Is there a complete gap above band 1 of a face-centred cubic lattice with space group F23?

An atom in the infinite continuum has H = −∇² + V with

V = 4 cos x cos y cos z − 6 sin x sin y sin z − 0.6 [cos(4x + 2z) + cos(4x − 2z) + cyclic].

Lengths are in units of a/2π and energies of (2πħ/a)²/2m, for a cube of side a. Reciprocal vectors G = (h, j, l) have integer entries that are all even or all odd, and |G|² = h² + j² + l². Bound Δ = min E₂(k) − max E₁(k), over the whole Brillouin zone of the primitive cell. “+ cyclic” adds the two images, under x → y → z → x, of all the terms before it in its sum.

Bounds are rounded outwards (lower ones down, upper ones up), and squared distances are rounded up. Percentages and bounds on Δ come from the printed numbers, unless marked “before rounding” or “by slope”.

Term by term V ≥ −(4×1 + 6×1 + 0.6×6) = −13.6, and subdividing the cell proves V ≥ v = −7.61. Treated as separate oscillators (uncertified), the wells give no gap above band 1, to the digits shown.

well at (in units of π) | per primitive cell | V | curvatures κ | quanta √(2κ) | lowest level
(0, 0, 1) | 1 | −7.60 | 28.0, 28.0, 28.0 | 7.48, 7.48, 7.48 | 3.62
(0.34, 0.34, 0.66) | 4 | −5.31 | 5.43, 5.43, 19.2 | 3.30, 3.30, 6.20 | 1.09
(0, 0, 0) | 1 | 0.40 | 20.0, 20.0, 20.0 | 6.32, 6.32, 6.32 | 9.88

Symmetry and time reversal leave 1/24 of the zone, a polyhedron with corners Γ = (0, 0, 0), L = (1/2, 1/2, 1/2), X = (1, 0, 0), K = (3/4, 3/4, 0), K′ = (3/4, 0, 3/4), W = (1, 1/2, 0) and W′ = (1, 0, 1/2), where |k|² ≤ 5/4. Plane waves up to a cutoff give upper bounds. On the rest H(k) ≥ d(G) = (|G| − |k|max)² − 7.61. If every d exceeds 0.4, subtracting Σ V|G⟩⟨G|V/(d − 0.4) over them (Schur) gives a lower matrix, whose levels below 0.4 are lower bounds at every k. Where a coarse search puts the edges, the two matrices give:

G² up to | waves | least d | E₁ at W | E₂ at X
8 | 27 | (√11 − 1.12)² − 7.61 ≈ −2.8 | ≤ −1.200, no lower bound | ≤ −0.319, no lower bound
16 | 65 | (√19 − 1.12)² − 7.61 ≈ 2.9 | [−1.550, −1.376] | [−0.913, −0.562]
27 | 169 | (√32 − 1.12)² − 7.61 ≈ 13.0 | [−1.421, −1.403] | [−0.646, −0.626]
40 | 283 | (√43 − 1.12)² − 7.61 ≈ 22.0 | [−1.4134, −1.4119] | [−0.6372, −0.6358]
56 | 459 | (√59 − 1.12)² − 7.61 ≈ 35.4 | [−1.41290, −1.41278] | [−0.63673, −0.63654]

With 459 waves, the symmetry points and corners show that Δ ≤ −0.636 + 1.413 = 0.777:

k | levels for V = 0 | E₁ | E₂
Γ | 0, 3 (×8) | [−1.746, −1.745] | [0.273, 0.274]
L | 3/4 (×2) | [−1.522, −1.521] | [−0.475, −0.474]
X | 1 (×2) | [−1.414, −1.413] | [−0.637, −0.636]
W | 5/4 (×4) | [−1.413, −1.412] | [−0.631, −0.629]
K | 9/8 (×3) | [−1.425, −1.423] | [−0.616, −0.615]

In between, use that H(k) − |k|² is affine in k. Cut the domain into eight cells and freeze the lowest state of each centre. Its energy is at least E₁ and convex in k, so the corners prove E₁ ≤ −1.139, as the worst cell keeps the better bound that the same test gave on a larger cell, from which it was cut:

corners (worst 6 cells) | top Ritz value there | bound kept from a larger cell
Γ, X, (1/2, 1/4, 0), (1/2, 0, 1/4) | −1.598, −1.121, −1.566, −1.566 | −1.139 on Γ, X, W, W′
(1/2, 0, 1/4), L, (1/2, 1/4, 0), W′ | −1.530, −1.383, −1.488, −1.143 | –
Γ, L, K, W | −1.290, −1.376, −1.240, −1.149 | –
Γ, L, K′, W′ | −1.290, −1.376, −1.240, −1.149 | –
(1/2, 1/4, 0), L, W, W′ | −1.416, −1.396, −1.226, −1.182 | –
(1/2, 0, 1/4), X, (1/2, 1/4, 0), W′ | −1.519, −1.277, −1.468, −1.185 | –

For E₂, cut the domain afresh, and in each cell add to the lower matrix a large multiple of the projector on the centre's lowest state. That has rank one, so the least eigenvalue μ is still at most E₂. For any point c, μ − |k − c|² is concave in k, so its least value at the corners bounds the whole cell. With rounded entries this gives E₂ ≥ −0.832:

corners (worst 6 cells) | μ there | c | squared distance to c | least difference
Γ, X, (1/2, 1/4, 0), W′ | 0.248, −0.775, −0.297, −0.759 | (1, 0, 0.23) | 1.053, 0.053, 0.366, 0.073 | −0.832
(3/4, 1/8, 1/4), L, W, W′ | −0.551, −0.485, −0.692, −0.690 | (0.97, 0.27, 0.26) | 0.070, 0.332, 0.122, 0.132 | −0.822
Γ, L, K, W | 0.222, −0.535, −0.669, −0.747 | (0.86, 0.5, 0.14) | 1.010, 0.260, 0.095, 0.040 | −0.795
Γ, L, K′, W′ | 0.222, −0.535, −0.669, −0.747 | (0.86, 0.14, 0.5) | 1.010, 0.260, 0.095, 0.040 | −0.795
(1/2, 0, 1/4), L, (1/2, 1/4, 0), W′ | −0.314, −0.531, −0.315, −0.743 | (0.86, 0.14, 0.5) | 0.212, 0.260, 0.392, 0.040 | −0.791
(1/2, 1/4, 0), X, W, W′ | −0.408, −0.663, −0.656, −0.658 | (1, 0.24, 0.24) | 0.308, 0.116, 0.126, 0.126 | −0.784

Conversely, E₁ ≥ −1.4129 at W′ and E₂ ≤ −0.63654 at X, so Δ ≤ 0.77636. The slack is the distance to that, as a share of its size. Now bisect the worst cell repeatedly, each half keeping its parent's bound if that is better. Here the corner values and distances aren't rounded. For comparison, the last column uses only that √(E + 7.61) has slope at most 1 in k, with at least as many cells.

cells | max E₁ ≤ | min E₂ ≥ | Δ ≥ | slack | time | Δ ≥, by slope
4 + 4 | −1.105 | −0.874 | 0.231 | 70% | 2.1 s | −6.957
8 + 8 | −1.139 | −0.830 | 0.309 | 60% | 5.4 s | −5.443
40 + 40 | −1.282 | −0.706 | 0.576 | 26% | 30 s | −2.500
200 + 200 | −1.392 | −0.644 | 0.748 | 3.7% | 160 s | −1.051
800 + 800 | −1.4104 | −0.6368 | 0.7736 | 0.36% | 660 s | −0.302

So 0.7736 ≤ Δ ≤ 0.77636, and the gap is complete. Before rounding, the cutoff's uncertainty in the two levels behind the upper bound makes up 11% of this interval. Discarding the cells whose bounds rule them out puts the minimum within 0.38 of X, up to symmetry.

The same proof at other depths gives:

V scaled by | max E₁ | min E₂ | Δ
0.25 | [0.771, 0.792] | [0.821, 0.835] | [0.029, 0.064]
0.5 | [0.135, 0.160] | [0.456, 0.463] | [0.296, 0.328]
0.75 | [−0.608, −0.582] | [−0.051, −0.044] | [0.531, 0.564]
1 | [−1.4129, −1.4104] | [−0.6368, −0.63654] | [0.7736, 0.77636]